Counting the levels of an electron and the charges 3 and −2 under −0.045 at R = 20

An electron in ℝ³ has H = −½Δ − 3/r_A + 2/r_B in atomic units, with A and B fixed 20 apart. How many states, not counting spin, lie below E = −0.045?

The united atom, of charge 1, has n < 10/3 there, or 1 + 4 + 9 = 14 states. Separate atoms, each shifted by the other charge over R, have 1 + 4 + 9 + 16 + 25 = 55 on A under −29/200. The classical phase space holds 72.4. None of this is a proof.

With ξ = (r_A+r_B)/20, η = (r_B−r_A)/20 and axial angular momentum ±m, 2r_Ar_B(H + 0.045) splits into
X = −∂(ξ²−1)∂ + m²/(ξ²−1) + 9(ξ²−1) − 20ξ and Y = −∂(1−η²)∂ + m²/(1−η²) + 9(1−η²) − 100η.
Its positive prefactor keeps the number of negative directions, so each pair of eigenvalues with αᵢ + βⱼ < 0 is one level under −0.045, whose united-atom name has l = j+m and n = i+l+1. On Laguerre and Legendre series X and Y are diagonal plus squares. Dropping all squares gives αᵢ ≥ 6(2i+m+1) − m²/4 − 250/9 and βⱼ ≥ l(l+1) − 100. Keeping the squares among the first N and L coefficients raises these floors, and setting the other coefficients to zero gives ceilings. That brackets the number of levels at each m:
N | L | m=0 | m=1 | m=2 | m=3 | m=4 | m≥5 | states | time
0 | 0 | 0–80 | 0–67 | 0–51 | 0–39 | 0–26 | 0–40 | 0–526 | 3 ms
2 | 3 | 3–63 | 2–50 | 2–34 | 2–23 | 1–14 | 0–13 | 17–331 | 20 ms
3 | 5 | 6–49 | 6–35 | 5–22 | 4–10 | 2–6 | 0–1 | 40–197 | 10 ms
4 | 7 | 11–37 | 10–23 | 8–13 | 4–6 | 2–3 | 0 | 59–127 | 20 ms
5 | 9 | 16–26 | 11–17 | 8–9 | 5 | 2 | 0 | 68–92 | 20 ms
6 | 12 | 17–21 | 13–15 | 8 | 5 | 2 | 0 | 73–81 | 20 ms
8 | 16 | 17–18 | 13 | 8 | 5 | 2 | 0 | 73–74 | 30 ms
12 | 22 | 17 | 13 | 8 | 5 | 2 | 0 | 73 | 50 ms

Here are the eigenvalues, each certified to a unit in its last place, and the last β with which each α has a negative sum. All of them grow with m, so the first empty m ends the list.
m = 0: α = −16.9, −7.0, 6.8, 23.4, 42.3, 63.4, 86.5, …; β = −85.2, −56.0, −28.3, −2.3, 22.0, …. −16.9 pairs up to −2.3 (1sσ to 4fσ); −7.0 pairs up to −2.3 (2sσ to 5fσ); 6.8 pairs up to −28.3 (3sσ to 5dσ); 23.4 pairs up to −28.3 (4sσ to 6dσ); 42.3 pairs up to −56.0 (5sσ, 6pσ); 63.4 pairs up to −85.2 (6sσ).
m = 1: α = −13.2, −1.0, 14.3, 32.2, 52.2, 74.3, …; β = −70.0, −41.5, −14.6, 10.6, 34.1, …. −13.2 pairs up to 10.6 (2pπ to 5gπ); −1.0 pairs up to −14.6 (3pπ to 5fπ); 14.3 pairs up to −14.6 (4pπ to 6fπ); 32.2 pairs up to −41.5 (5pπ, 6dπ); 52.2 pairs up to −70.0 (6pπ).
m = 2: α = −9.2, 4.9, 21.7, 40.7, 61.9, …; β = −54.3, −26.5, −0.3, 24.3, …. −9.2 pairs up to −0.3 (3dδ to 5gδ); 4.9 pairs up to −26.5 (4dδ, 5fδ); 21.7 pairs up to −26.5 (5dδ, 6fδ); 40.7 pairs up to −54.3 (6dδ).
m = 3: α = −4.93, 10.79, 28.88, 49.13, …; β = −38.01, −10.83, 14.78, …. −4.93 pairs up to −10.83 (4fφ, 5gφ); 10.79 pairs up to −10.83 (5fφ, 6gφ); 28.88 pairs up to −38.01 (6fφ).
m = 4: α = −0.5, 16.6, 36.0, …; β = −21.1, 5.6, …. −0.5 pairs up to −21.1 (5gγ); 16.6 pairs up to −21.1 (6gγ).
m = 5: α = 4.0, …; β = −3.4, …. No sum is negative.
That makes exactly 17 + 2×(13 + 8 + 5 + 2) = 73 states.

Compared with the united atom, 35 levels have sunk below −0.045. Phase space was 0.82% too low.

At R = 10, X's last terms become 2.25(ξ²−1) − 10ξ, and Y's 2.25(1−η²) − 50η.
m = 0: α = −10.67, −5.58, 2.16, 12.23, 24.21, 37.88, 53.09, …; β = −40.11, −20.53, −2.33, 14.34, …. −10.67 pairs up to −2.33 (1sσ to 3dσ); −5.58 pairs up to −2.33 (2sσ to 4dσ); 2.16 pairs up to −2.33 (3sσ to 5dσ); 12.23 pairs up to −20.53 (4sσ, 5pσ); 24.21 pairs up to −40.11 (5sσ); 37.88 pairs up to −40.11 (6sσ).
m = 1: α = −9.7, −2.6, 6.5, 17.6, 30.5, …; β = −29.7, −10.8, 6.7, 22.7, …. −9.7 pairs up to 6.7 (2pπ to 4fπ); −2.6 pairs up to −10.8 (3pπ, 4dπ); 6.5 pairs up to −10.8 (4pπ, 5dπ); 17.6 pairs up to −29.7 (5pπ).
m = 2: α = −8.29, 0.28, 10.63, 22.75, …; β = −18.78, −0.37, 16.67, …. −8.29 pairs up to −0.37 (3dδ, 4fδ); 0.28 pairs up to −0.37 (4dδ, 5fδ); 10.63 pairs up to −18.78 (5dδ).
m = 3: α = −6.7, 3.1, 14.6, …; β = −7.1, 10.9, …. −6.7 pairs up to −7.1 (4fφ); 3.1 pairs up to −7.1 (5fφ).
m = 4: α = −4.9, …; β = 5.3, …. No sum is negative.
That makes exactly 13 + 2×(8 + 5 + 2) = 43 states. From R = 20, the list loses 17 levels.